Weighted cluster bounds for the Hubbard model with exchange on a chain with pentagons and four sites per cell at n = 1

Spin-½ electrons move on an infinite one-dimensional lattice with sites A, B, C and D in each cell. Each cell's bonds, with the far end's cell offset in brackets, are of three types:
  α: A–B
  β: B–C, A–C(1)
  γ: C–D, D–C(1)
Coordination numbers are 2 for A, B and D, and 4 for C.

  H = Σ_bonds [−t T_ij + J S_i·S_j] + Σ_sites U d_i,

with T_ij = Σ_σ (c†_iσ c_jσ + h.c.), n_i = n_i↑ + n_i↓, d_i = n_i↑ n_i↓ and S_i the spin at i. Here t = 1, J = 2 and U = 4. There is n = 1 electron per site, and e is the ground-state energy per site. How well do clusters of 2 to 7 sites bound e from below?

Bounds are rounded outwards (lower ones down, upper ones up), and levels are rounded down unless marked “about”. Unless stated otherwise, gaps and percentages come from the printed numbers.

Single bonds. Sharing each site's terms equally among its bonds writes H − μ Σ n_i, with μ = 2, as a sum of two-site operators h.
  α, 1 per cell (1 = A, 2 = B): h = −T_12 + 2 S_1·S_2 + 2(d_1 + d_2) − (n_1 + n_2). With N = 0 to 4 electrons the lowest levels are 0, −2, −1.75 − 0.25√113 ≥ −4.4076, −2 and 0.
  β, 2 per cell (1 = B, 2 = C): h = −T_12 + 2 S_1·S_2 + 2 d_1 + d_2 − n_1 − 0.5 n_2. The levels are 0, −0.75 − 0.25√17 ≥ −1.7808, −4, −0.75 − 0.25√17 ≥ −1.7808 and 0.
  γ, 2 per cell (1 = C, 2 = D): h = −T_12 + 2 S_1·S_2 + d_1 + 2 d_2 − 0.5 n_1 − n_2. The levels are 0, −0.75 − 0.25√17 ≥ −1.7808, −4, −0.75 − 0.25√17 ≥ −1.7808 and 0.
A cell has ⟨Σ n_i⟩ = 4, so e ≥ [−4.4076 + 2 × (−4) + 2 × (−4) + 2 × 4]/4 = −3.1019.

Upper bounds come from trial states. Uncorrelated sites, filled at random so as to minimize just the on-site terms, have energy 0. A Hartree–Fock state (local spins up to 0.44, a net spin of 0.08 per site) gives e ≤ −0.9350. Matrix-product states of bond dimension 16, 40 and 100 give e ≤ −1.2804, −1.3072 and −1.3085. A gap is the distance from a lower bound to −1.3085, relative to the energy 1.3085 gained over the uncorrelated sites.

Anderson's clusters. Averaging a ground state over the lattice's symmetries keeps its energy and gives equivalent terms equal means. The equivalent sites are A ~ B. So if a cluster operator h has the same total coefficient, for each type of term, as one cell of H − μ Σ n_i, then 4e − 4μ = ⟨h⟩, which is at least the lowest level λ of h over all sectors of particle number and Sᶻ. Each bound has its own best μ, and a cluster's means refer to a mixture of the lowest states of h with the right density. Several clusters (I, II, …) may share h, and then their λ add. In equal sharing, each of them counts once for every symmetric copy that it has per cell. The table gives the lower bound on e when each total is shared equally, and when the shares are optimized. Sites are named by position, so B1 is site B of cell 1.
row | sites | shape | bonds | largest sector | equal weights | optimized | gap | seconds
(a) | A0 D0 C1; A0 B0 C0 | path; path | 1β 1γ; 1α 1β | 9 | −2.1268 | −2.0022 | 53% | 0.1
(b) | A0 B0 C0; C0 D0 C1 | path; path | 1α 1β; 2γ | 9 | −2.1214 | −2.0395 | 56% | 0.1
(c) | A0 B0 C0 D0 | path | 1α 1β 1γ | 36 | −2.0129 | −1.9794 | 51% | <0.1
(d) | A0 B0 C0 D0 C1 | 5-ring | 1α 2β 2γ | 100 | −1.4680 | −1.4680 | 12% | <0.1
(e) | A0 B0 C0 D0 B1 C1 | 5-ring, one dangling site | 1α 3β 2γ | 400 | −1.6883 | −1.4407 | 10% | 0.6
(f) | A0 B0 C0 D0 B1 C1 D1 | 5-ring, two dangling sites | 1α 3β 3γ | 1225 | −1.5832 | −1.3934 | 6.5% | 2
With equal weights (e) and (f) each lose to some smaller cluster. Optimized, (e) with 6 sites beats every equal-weight row.

Number the sites as listed, from 1. Row (a) has bonds β 13, γ 23 in I and α 12, β 23 in II. Its optimized weights, at μ = 2, round to
  h on I = −1.06 T_13 − 2 T_23 + 2.94 S_1·S_3 + 4 S_2·S_3 − 0.91 d_1 + 4.35 d_3 + 4 d_2 + 0.45 n_1 − 2.18 n_3 − 2 n_2.
  h on II = −T_12 − 0.94 T_23 + 2 S_1·S_2 + 1.06 S_2·S_3 + 0.13 d_1 + 8.78 d_2 − 0.35 d_3 − 0.06 n_1 − 4.39 n_2 + 0.18 n_3.
With 0, 1, 2, … electrons the lowest levels are about 0.00, −4.22, −9.196, −9.202, −9.206, −4.24, −0.02 on I; 0.00, −4.78, −6.812, −6.807, −6.802, −4.76, 0.02 on II. The proved minima give e ≥ [−9.2059 − 6.8123 + 2 × 4]/4 ≥ −2.0046. A separate certificate, not shown, has less rounded coefficients, and its own minima over all particle numbers give −2.0022.

Row (c) has bonds α 12, β 23, γ 34. Its optimized weights, at μ = 2, round to
  h = −T_12 − 2 T_23 − 2 T_34 + 2 S_1·S_2 + 4 S_2·S_3 + 4 S_3·S_4 − 3.25 d_1 + 11.25 d_2 + 4 d_3 + 4 d_4 + 1.62 n_1 − 5.62 n_2 − 2 n_3 − 2 n_4.
The levels are about 0.00, −6.76, −13.13, −15.914, −15.917, −15.924, −13.14, −6.77, 0.00. The proved minimum gives e ≥ [−15.9238 + 2 × 4]/4 ≥ −1.9810. A separate certificate with less rounded coefficients gives −1.9794.

Row (e) has bonds α 12, β 16 23 56, γ 34 46. Its optimized weights, at μ = 1.55, round to
  h = −T_12 − 0.99 T_16 − 0.79 T_23 − 0.22 T_56 − 0.86 T_34 − 1.14 T_46 + 2 S_1·S_2 + 2.03 S_1·S_6 + 2.11 S_2·S_3 − 0.14 S_5·S_6 + 2.11 S_3·S_4 + 1.89 S_4·S_6 + 4.14 d_1 + 3.86 d_2 + 0.48 d_3 + 3.52 d_6 + 4 d_4 − 1.63 n_1 − 1.47 n_2 − 0.02 n_3 − 1.53 n_6 − 1.55 n_4.
The levels are about 0.00, −3.37, −6.97, −9.09, −11.55, −11.960, −11.965, −11.960, −11.41, −7.94, −4.60, −0.39, 3.60. The proved minimum gives e ≥ [−11.9650 + 1.55 × 4]/4 ≥ −1.4413. A separate certificate with less rounded coefficients gives −1.4407.

Row (f) has bonds α 12, β 16 23 56, γ 34 46 67. In its certificate, at μ = 1.73, h is the sum over rows of the coefficient times the average of the operators.
operators | equal share | mean at equal shares (uncertified) | optimized coefficient, rounded
T_ij on β bonds, total −2:
  T_16 | 1/3 | 0.30 | −1.05
  T_23 | 1/3 | 0.35 | −0.57
  T_56 | 1/3 | 0.81 | −0.38
T_ij on γ bonds, total −2:
  T_34 | 1/3 | 1.22 | −0.44
  T_46 | 1/3 | 0.40 | −1
  T_67 | 1/3 | 0.88 | −0.56
d_i on A and B, total 8:
  d_1 | 1/3 | 0.07 | 4.65
  d_2 | 1/3 | 0.07 | 3.41
  d_5 | 1/3 | 0.03 | −0.06
d_i on C, total 4:
  d_3 | 1/2 | 0.07 | −0.14
  d_6 | 1/2 | 0.08 | 4.14
d_i on D, total 4:
  d_4 | 1/2 | 0.07 | 3.97
  d_7 | 1/2 | 0.04 | 0.03
S_i·S_j on β bonds, total 4:
  S_1·S_6 | 1/3 | −0.07 | 2.06
  S_2·S_3 | 1/3 | −0.10 | 1.52
  S_5·S_6 | 1/3 | −0.38 | 0.42
S_i·S_j on γ bonds, total 4:
  S_3·S_4 | 1/3 | −0.59 | 0.6
  S_4·S_6 | 1/3 | −0.11 | 1.98
  S_6·S_7 | 1/3 | −0.40 | 1.42
n_i on A and B, total −3.46:
  n_1 | 1/3 | 1.00 | −2.07
  n_2 | 1/3 | 1.00 | −1.43
  n_5 | 1/3 | 1.00 | 0.04
n_i on C, total −1.73:
  n_3 | 1/2 | 1.00 | 0.21
  n_6 | 1/2 | 1.00 | −1.94
n_i on D, total −1.73:
  n_4 | 1/2 | 1.00 | −1.68
  n_7 | 1/2 | 1.00 | −0.05
The terms that leave no choice add −T_12 + 2 S_1·S_2.
The levels are about 0.00, −3.63, −7.43, −9.63, −12.09, −12.39, −12.499, −12.493, −12.484, −12.22, −11.91, −8.94, −6.07, −1.87, 2.16. The proved minimum gives e ≥ [−12.4988 + 1.73 × 4]/4 = −1.3947. A separate certificate with less rounded coefficients gives −1.3934. Equal weights let ⟨T_34⟩ exceed ⟨T_46⟩ by 0.82, and the optimum brings both to about 0.83.

Reweighting (f) gains 0.1898, or 69% of its gap at equal weights. By the unrounded bounds of separate runs, reweighting only S_i·S_j gives 67% of that gain, only T_ij gives 31%, only d_i gives 6% and only n_i gives under 1%. Reweighting all but S_i·S_j gives 75%, all but T_ij gives 87%, all but d_i gives 70% and all but n_i gives 86%.

The gap 0.0849 of (f) splits among the terms of H by the difference of their uncertified means:
term | coefficient per site | mean in the bound | in the best trial state | part of the gap
T_ij on α bonds | −0.25 | 1.07302 | 1.07923 | −0.002
T_ij on β bonds | −0.5 | 0.37967 | 0.35790 | 0.011
T_ij on γ bonds | −0.5 | 0.83310 | 0.69195 | 0.071
d_i on A and B | 2 | 0.05588 | 0.05447 | −0.003
d_i on C | 1 | 0.07776 | 0.06653 | −0.011
d_i on D | 1 | 0.06447 | 0.05370 | −0.011
S_i·S_j on α bonds | 0.5 | −0.59674 | −0.60571 | −0.004
S_i·S_j on β bonds | 1 | −0.10515 | −0.10573 | −0.001
S_i·S_j on γ bonds | 1 | −0.36913 | −0.33439 | 0.035

Result: −1.3934 ≤ e ≤ −1.3085, a gap of 6.5%. The lower bound comes from the separate certificate for row (f). The best mean-field energy found, −0.9350, is too high by 0.3735 to 0.4584.